The curvature of the energy in N for hard-core bosons on a graph of six sites and nine bonds

The bonds ⟨ij⟩ are 1–2, 1–3, 2–3, 2–4, 2–5, 2–6, 3–4, 3–5, 3–6. N bosons, at most one to a site, have H = Σ [V nᵢnⱼ − t(bᵢ†bⱼ + bⱼ†bᵢ)]. With E(N) the lowest eigenvalue, is G = E(N + 1) + E(N − 1) − 2E(N) positive?
  (a) N = 4; t = 1; V = −4
  (b) N = 4; t = 1; V = 3
  (c) N = 4; t = 1; V = −1

Bounds are rounded outwards (lower ones down, upper ones up). Percentages come from the rounded numbers as printed.

(a) Take N = 3. No off-diagonal element is positive, so by Perron–Frobenius some ground state is nonnegative and has every symmetry. Up to the site permutations (1 4 5 6), (1 4) and (2 3), the amplitudes (with their weights) are ψ₁ on 111000 (4), ψ₂ on 110100 (12), ψ₃ on 100110 (4). The weight w counts the configurations that share an amplitude. H is symmetric for the squared norm Σ wψ², and ⟨H⟩ = Σ wψ(Hψ)/Σ wψ². On the amplitudes, H acts as
  (Hψ)₁ = −12ψ₁ − 6ψ₂
  (Hψ)₂ = −2ψ₁ − 9ψ₂ − 2ψ₃
  (Hψ)₃ = −6ψ₂
For any positive ψ, the lowest level is a weighted average of the entry-by-entry ratios Hψ/ψ, as the overlap of ψ with that nonnegative ground state shows. So the least ratio is a lower bound (Barta), while ⟨H⟩ is an upper bound. ψ = (21, 9, 4) gives Hψ = (−306, −131, −54), with ratios of about −14.57, −14.56, −13.5. The least gives E(3) ≥ −102/7 ≥ −14.5715, and ⟨H⟩ = (−25704 − 14148 − 864)/(1764 + 972 + 64) ≤ −14.5414.

Take N = 4. The amplitudes (with their weights) are ψ₁ on 111100 (6), ψ₂ on 110110 (8), ψ₃ on 100111 (1). Now
  (Hψ)₁ = −20ψ₁ − 4ψ₂
  (Hψ)₂ = −3ψ₁ − 13ψ₂ − ψ₃
  (Hψ)₃ = −8ψ₂
ψ = (35, 13, 5) gives Hψ = (−752, −279, −104), with ratios of about −21.49, −21.46, −20.8. The least gives E(4) ≥ −752/35 ≥ −21.4858, and ⟨H⟩ = (−157920 − 29016 − 520)/(7350 + 1352 + 25) ≤ −21.4800.

Take N = 5. The amplitudes (with their weights) are ψ₁ on 111110 (4), ψ₂ on 110111 (2). Now
  (Hψ)₁ = −28ψ₁ − 2ψ₂
  (Hψ)₂ = −4ψ₁ − 17ψ₂
ψ = (35, 12) gives Hψ = (−1004, −344), with ratios of about −28.69, −28.67. The least gives E(5) ≥ −1004/35 ≥ −28.6858, and ⟨H⟩ = (−140560 − 8256)/(4900 + 288) ≤ −28.6846.

Hence G ≥ −28.6858 − 14.5715 − 2·(−21.48) = −0.2973 and G ≤ −28.6846 − 14.5414 − 2·(−21.4858) = −0.2544, a range of 16% of the uncertified numerical value −0.268. So G < 0, and N = 4 minimizes E − μN at no chemical potential μ.

(b) Take N = 3. Up to the site permutations (1 4 5 6), (1 4) and (2 3), the amplitudes (with their weights) are ψ₁ on 111000 (4), ψ₂ on 110100 (12), ψ₃ on 100110 (4). Now
  (Hψ)₁ = 9ψ₁ − 6ψ₂
  (Hψ)₂ = −2ψ₁ + 5ψ₂ − 2ψ₃
  (Hψ)₃ = −6ψ₂
ψ = (7, 12, 35) gives Hψ = (−9, −24, −72), with ratios of about −1.29, −2, −2.06. The least gives E(3) ≥ −72/35 ≥ −2.0572, and ⟨H⟩ = (−252 − 3456 − 10080)/(196 + 1728 + 4900) = −3447/1706 ≤ −2.0205.

Take N = 4. The amplitudes (with their weights) are ψ₁ on 111100 (6), ψ₂ on 110110 (8), ψ₃ on 100111 (1). Now
  (Hψ)₁ = 15ψ₁ − 4ψ₂
  (Hψ)₂ = −3ψ₁ + 8ψ₂ − ψ₃
  (Hψ)₃ = −8ψ₂
ψ = (1, 3, 24) gives Hψ = (3, −3, −24), with ratios 3, −1, −1. The least gives E(4) ≥ −1, and ⟨H⟩ = (18 − 72 − 576)/(6 + 72 + 576) = −105/109 ≤ −0.9633.

Take N = 5. The amplitudes (with their weights) are ψ₁ on 111110 (4), ψ₂ on 110111 (2). Now
  (Hψ)₁ = 21ψ₁ − 2ψ₂
  (Hψ)₂ = −4ψ₁ + 11ψ₂
ψ = (3, 16) gives Hψ = (31, 164), with ratios of about 10.33, 10.25. The least gives E(5) ≥ 41/4 = 10.25, and ⟨H⟩ = (372 + 5248)/(36 + 512) = 1405/137 ≤ 10.2555.

Hence G ≥ 10.25 − 2.0572 − 2·(−0.9633) = 10.1194 and G ≤ 10.2555 − 2.0205 − 2·(−1) = 10.235, a range of 1.1% of the numerical value 10.179. So G > 0, and at any chemical potential μ strictly between 1.0939 and 11.2133, E − μN is lower at N = 4 than at 3 or 5.

(c) Take N = 3. Up to the site permutations (1 4 5 6), (1 4) and (2 3), the amplitudes (with their weights) are ψ₁ on 111000 (4), ψ₂ on 110100 (12), ψ₃ on 100110 (4). Now
  (Hψ)₁ = −3ψ₁ − 6ψ₂
  (Hψ)₂ = −2ψ₁ − 3ψ₂ − 2ψ₃
  (Hψ)₃ = −6ψ₂
ψ = (37, 27, 22) gives Hψ = (−273, −199, −162), with ratios of about −7.38, −7.37, −7.36. The least gives E(3) ≥ −273/37 ≥ −7.3784, and ⟨H⟩ = (−40404 − 64476 − 14256)/(5476 + 8748 + 1936) = −3723/505 ≤ −7.3722.

Take N = 4. The amplitudes (with their weights) are ψ₁ on 111100 (6), ψ₂ on 110110 (8), ψ₃ on 100111 (1). Now
  (Hψ)₁ = −5ψ₁ − 4ψ₂
  (Hψ)₂ = −3ψ₁ − 4ψ₂ − ψ₃
  (Hψ)₃ = −8ψ₂
ψ = (29, 25, 24) gives Hψ = (−245, −211, −200), with ratios of about −8.45, −8.44, −8.33. The least gives E(4) ≥ −245/29 ≥ −8.4483, and ⟨H⟩ = (−42630 − 42200 − 4800)/(5046 + 5000 + 576) ≤ −8.4381.

Take N = 5. The amplitudes (with their weights) are ψ₁ on 111110 (4), ψ₂ on 110111 (2). Now
  (Hψ)₁ = −7ψ₁ − 2ψ₂
  (Hψ)₂ = −4ψ₁ − 5ψ₂
ψ = (1, 1) gives Hψ = (−9, −9), and the ratios are all equal, so E(5) = −9.

Hence G ≥ −9 − 7.3784 − 2·(−8.4381) = 0.4978 and G ≤ −9 − 7.3722 − 2·(−8.4483) = 0.5244, a range of 5.3% of the numerical value 0.504. So G > 0, and at any chemical potential μ strictly between −1.0597 and −0.5619, E − μN is lower at N = 4 than at 3 or 5.